Frustrating spins 1/2 and 3/2 on a pair of butterflies sharing a wing tip

Sites 1, 2, 5, 6 have spin s = 1/2; sites 3, 4, 7 have spin s = 3/2. H = Σ J Sᵢ·Sⱼ over 10 bonds:
J = 4 on 2–3, 2–4, 4–5, 5–7
J = 1 on 1–2, 5–6
J = x on 1–3, 1–4, 4–6, 6–7
As x rises from 0, bound the first point x* at which the ground state's total spin changes.

Bounds are rounded outwards (lower ones down, upper ones up), and the intercepts and slopes of the states' lines are rounded up. Percentages come from the printed bounds.

Write H = A + xB. For x ≤ 0, Lieb–Mattis applies to the sublattices {1,3,4,6,7} and {2,5}, of spins 2×1/2 + 3×3/2 = 11/2 and 2×1/2 = 1, so S = 9/2. Let E be the lowest energy with S = 9/2, and F that of the other 6 sectors. Certified diagonalization (<0.1 s) gives, at x = 0:
S | multiplets | energy ≥ | slope ⟨B⟩ ≤
1/2 | 29 | −13.281 | −1.991
3/2 | 46 | −14.430 | −2.329
5/2 | 45 | −15.442 | −2.988
7/2 | 32 | −15.907 | 0.315
9/2 | 17 | −16.267 | 2.862
11/2 | 6 | −2.995 | 2.866
13/2 | 1 | 12.499 | 3.001

Split B into solvable pieces, with S(…) summing spins:
  S₁·S(3,4) ≥ −(1/2)×(3 + 1) = −2; likewise S₆·S(4,7)
So B ≥ −2×2 = −4. By Weyl, F ≥ −15.907 − 4x while E's state at x = 0 gives E ≤ −16.266 + 2.862x, so x* ≥ 0.359/6.862 ≥ 0.0523.

E and F are concave, so they lie above their chords and below their states' lines ⟨A⟩ + x⟨B⟩. The spin holds while one of E's lines is under F's chords, and has changed once one of F's lines is under E's chords. A coarse scan first finds the spin changed at x = 0.5, so start there.
x = 0.5: E ≥ −14.846 with line −16.255 + 2.82x, and F ≥ −17.276 (S = 5/2) with line −15.351 − 3.847x.
  −16.266 + 2.862x minus F's chord is −0.359 at 0 and 2.441 at 0.5, so x* ≥ 0.5×0.359/2.8 ≥ 0.064.
  −15.351 − 3.847x minus E's chord is 0.916 at 0 and −2.4285 at 0.5, so x* ≤ 0.5×0.916/3.3445 ≤ 0.137.
x = 0.1: E ≥ −15.981 with line −16.265 + 2.855x, and F ≥ −15.89 (S = 7/2) with line −15.894 + 0.053x.
  [0, 0.1] is safe: at worst, at 0.1, −15.979 < −15.890.
  −16.266 + 2.862x minus F's chord is −0.0898 at 0.1 and 2.441 at 0.5, so x* ≥ 0.1 + 0.4×0.0898/2.5308 ≥ 0.114.
  −15.894 + 0.053x minus E's chord is 0.0923 at 0.1 and −1.0215 at 0.5, so x* ≤ 0.1 + 0.4×0.0923/1.1138 ≤ 0.134.
x = 0.14: E ≥ −15.8665 with line −16.2656 + 2.8513x, and F ≥ −15.9165 (S = 5/2) with line −15.4096 − 3.62x.
  −16.2656 + 2.8513x minus F's chord is −0.09047 at 0.1 and 0.050082 at 0.14, so x* ≥ 0.1 + 0.04×0.09047/0.140552 ≥ 0.1257.
  −15.4096 − 3.62x minus E's chord is 0.2094 at 0.1 and −0.0499 at 0.14, so x* ≤ 0.1 + 0.04×0.2094/0.2593 ≤ 0.1324.
x = 0.13: E ≥ −15.895 with line −16.2657 + 2.852x, and F ≥ −15.8889 (S = 7/2) with line −15.8893 + 0.004x.
  [0.1, 0.13] is safe: at worst, at 0.13, −15.894 < −15.889.
  −16.2657 + 2.852x minus F's chord is −0.00604 at 0.13 and 0.05008 at 0.14, so x* ≥ 0.13 + 0.01×0.00604/0.05612 ≥ 0.1310.
  −15.8893 + 0.004x minus E's chord is 0.00622 at 0.13 and −0.02224 at 0.14, so x* ≤ 0.13 + 0.01×0.00622/0.02846 ≤ 0.1322.
x = 0.133: E ≥ −15.8865 with line −16.2656 + 2.8518x, and F ≥ −15.8912 (S = 5/2) with line −15.4114 − 3.6068x.
  −16.2657 + 2.852x minus F's chord is −0.00604 at 0.13 and 0.004816 at 0.133, so x* ≥ 0.13 + 0.003×0.00604/0.010856 ≥ 0.1316.
x = 0.132: E ≥ −15.8893 with line −16.2656 + 2.8519x, and F ≥ −15.8889 (S = 7/2) with line −15.8889 + 0.0011x.
  [0.13, 0.132] is safe: at worst, at 0.132, −15.8892 < −15.8889.
  −16.2657 + 2.852x minus F's chord is −0.000336 at 0.132 and 0.004816 at 0.133, so x* ≥ 0.132 + 0.001×0.000336/0.005152 ≥ 0.1320.

So 0.1320 ≤ x* ≤ 0.1322. The width is 0.15% of the lower end, and Weyl's bound reached 40% of that end. To first order in x, S = 5/2 would cross at (−15.442 + 16.267)/(2.862 + 2.988) ≈ 0.141. Classical spins start to cant near 0.160. Further diagonalization finds a ground state with S = 5/2 at x = 0.133, 0.5, 1, 1.5, 2, 3, 5 and 10.